Intensity-dependent Rabi model with a Kerr term: lowest level of a sector

A doublet (σz = ±1, σ₊ = σ₋† = |↑⟩⟨↓|) couples to an untruncated oscillator a. In units of a's quantum,
H = a†a + 0.5σz + 0.2a†²a² + 0.2(a√(a†a) + √(a†a)a†)(σ₊ + σ₋).
Enclose the lowest energy E among the states that H connects to |0,↓⟩ (no quanta).

Bounds are rounded outwards (lower ones down, upper ones up). Gaps, misses and percentage errors come from the printed numbers.

a√(a†a)σ₊ annihilates |0,↓⟩, and √(a†a)a†σ₊ and √(a†a)a†σ₋ alternately generate |0,↓⟩, |1,↑⟩, |2,↓⟩, |3,↑⟩, |4,↓⟩, …. In this chain d(n) = ⟨n|H|n⟩ and β(n) = ⟨n−1|H|n⟩², counting sites from 0.
|2j,↓⟩: d(2j) = 2j − 0.5 + 0.2(2j)(2j−1) = 0.8j² + 1.6j − 0.5, β(2j) = 0.04(2j)².
|2j+1,↑⟩: d(2j+1) = (2j+1) + 0.5 + 0.2(2j+1)(2j) = 0.8j² + 2.4j + 1.5, β(2j+1) = 0.04(2j+1)².
Thus d = −0.5, 1.5, 1.9, 4.7, 5.9, 9.5, 11.5, 15.9, … and β = 0, 0.04, 0.16, 0.36, 0.64, 1, 1.44, 1.96, ….

For any weight q > 0, a link can lower the energy by at most qψ(n)² + (β/q)ψ(n−1)², by a completed square. So H ≥ diag R, with R(n) = d(n) − q(n) − β(n+1)/q(n+1) and q(0) = 0. The weights q(2j) = 2j and q(2j+1) = 1.6(2j+1) give
R(2j) = 0.8j² + 1.6j − 0.5 − 2j − 0.025(2j+1) = 0.8j² − 0.45j − 0.525,
R(2j+1) = 0.8j² + 2.4j + 1.5 − 1.6(2j+1) − 0.04(2j+2) = 0.8j² − 0.88j − 0.18.
So R = −0.525, −0.18, −0.175, −0.26, 1.775, … and E ≥ R(0) = −0.525.

Now keep sites 0 to 3 exact. For the tail, q(2j) = 2j and q(2j+1) = 2j+1 give
R(2j) = 0.8j² + 1.6j − 0.5 − 2j − 0.04(2j+1) = 0.8j² − 0.48j − 0.54,
R(2j+1) = 0.8j² + 2.4j + 1.5 − (2j+1) − 0.04(2j+2) = 0.8j² + 0.32j + 0.42.
Beyond site 3, R(n) ≥ R(4) = 1.7 ≥ x = −0.5206, so there the pivots of H − x, eliminated inwards by p(n) = d(n) − x − β(n+1)/p(n+1), are at least q(n). From q(4) = 4, rounding down:
p(3): 5.2206 − 0.64/4 → 5.0606
p(2): 2.4206 − 0.36/5.0606 → 2.3494
p(1): 2.0206 − 0.16/2.3494 → 1.9524
p(0): 0.0206 − 0.04/1.9524 → 0.0001
All are positive, so E ≥ −0.5206. The state ψ = (50, −5, 1) has Σψ² = 2526 and Σdψ² = −1250 + 37.5 + 1.9 = −1210.6, and the links subtract 2(250√0.04 + 5√0.16) ≥ 104, so ⟨H⟩ ≤ (−1210.6 − 104)/2526 ≤ −0.5204.

The coupling lowers the level by S = d(0) − E ≈ 0.0205. Each row is a separate certificate, whose pivots keep more digits than the worked ones.
last site kept | lower (pivots) | upper (chain cut there) | gap/S | time
1 | −0.52062 | −0.51980 | 0.040 | 3 ms
2 | −0.520503 | −0.520467 | 0.0018 | 5 ms
3 | −0.52048778 | −0.52048711 | 3.3e-5 | 4 ms
4 | −0.520487537 | −0.520487523 | 6.8e-7 | 3 ms

The bound −0.525 misses by 22% of S, of which 82% is ⟨R⟩ − R(0) and 18% the dropped squares. Uncertified, ⟨a†a⟩ ≈ 0.0110 and ⟨σz⟩ ≈ −0.979.

Second-order perturbation theory about site 0 gives −0.5 − 0.04/2 ≈ −0.520000, which is too high by 2.4% of S. Fourth order adds (0.04/2²)(0.04/2 − 0.16/2.4) ≈ −0.000467, and the sum, −0.520467, is too high by 0.10% of S. Without the odd links (rotating-wave approximation) the lowest level is the unpaired |0,↓⟩, at −0.5, which is too high by 100% of S.

With the couplings scaled by λ, new round weights, and the miss and S taken from each row's upper bound:
λ | bound from the least R | E | its miss/S
0.25 | −0.502000 | [−0.501252, −0.501251] | 60%
0.5 | −0.50625 | [−0.50503, −0.50502] | 25%
1.5 | −0.55625 | [−0.54762, −0.54761] | 18%
2 | −0.6280 | [−0.5891, −0.5890] | 44%
3 | −0.7880 | [−0.7420, −0.7419] | 19%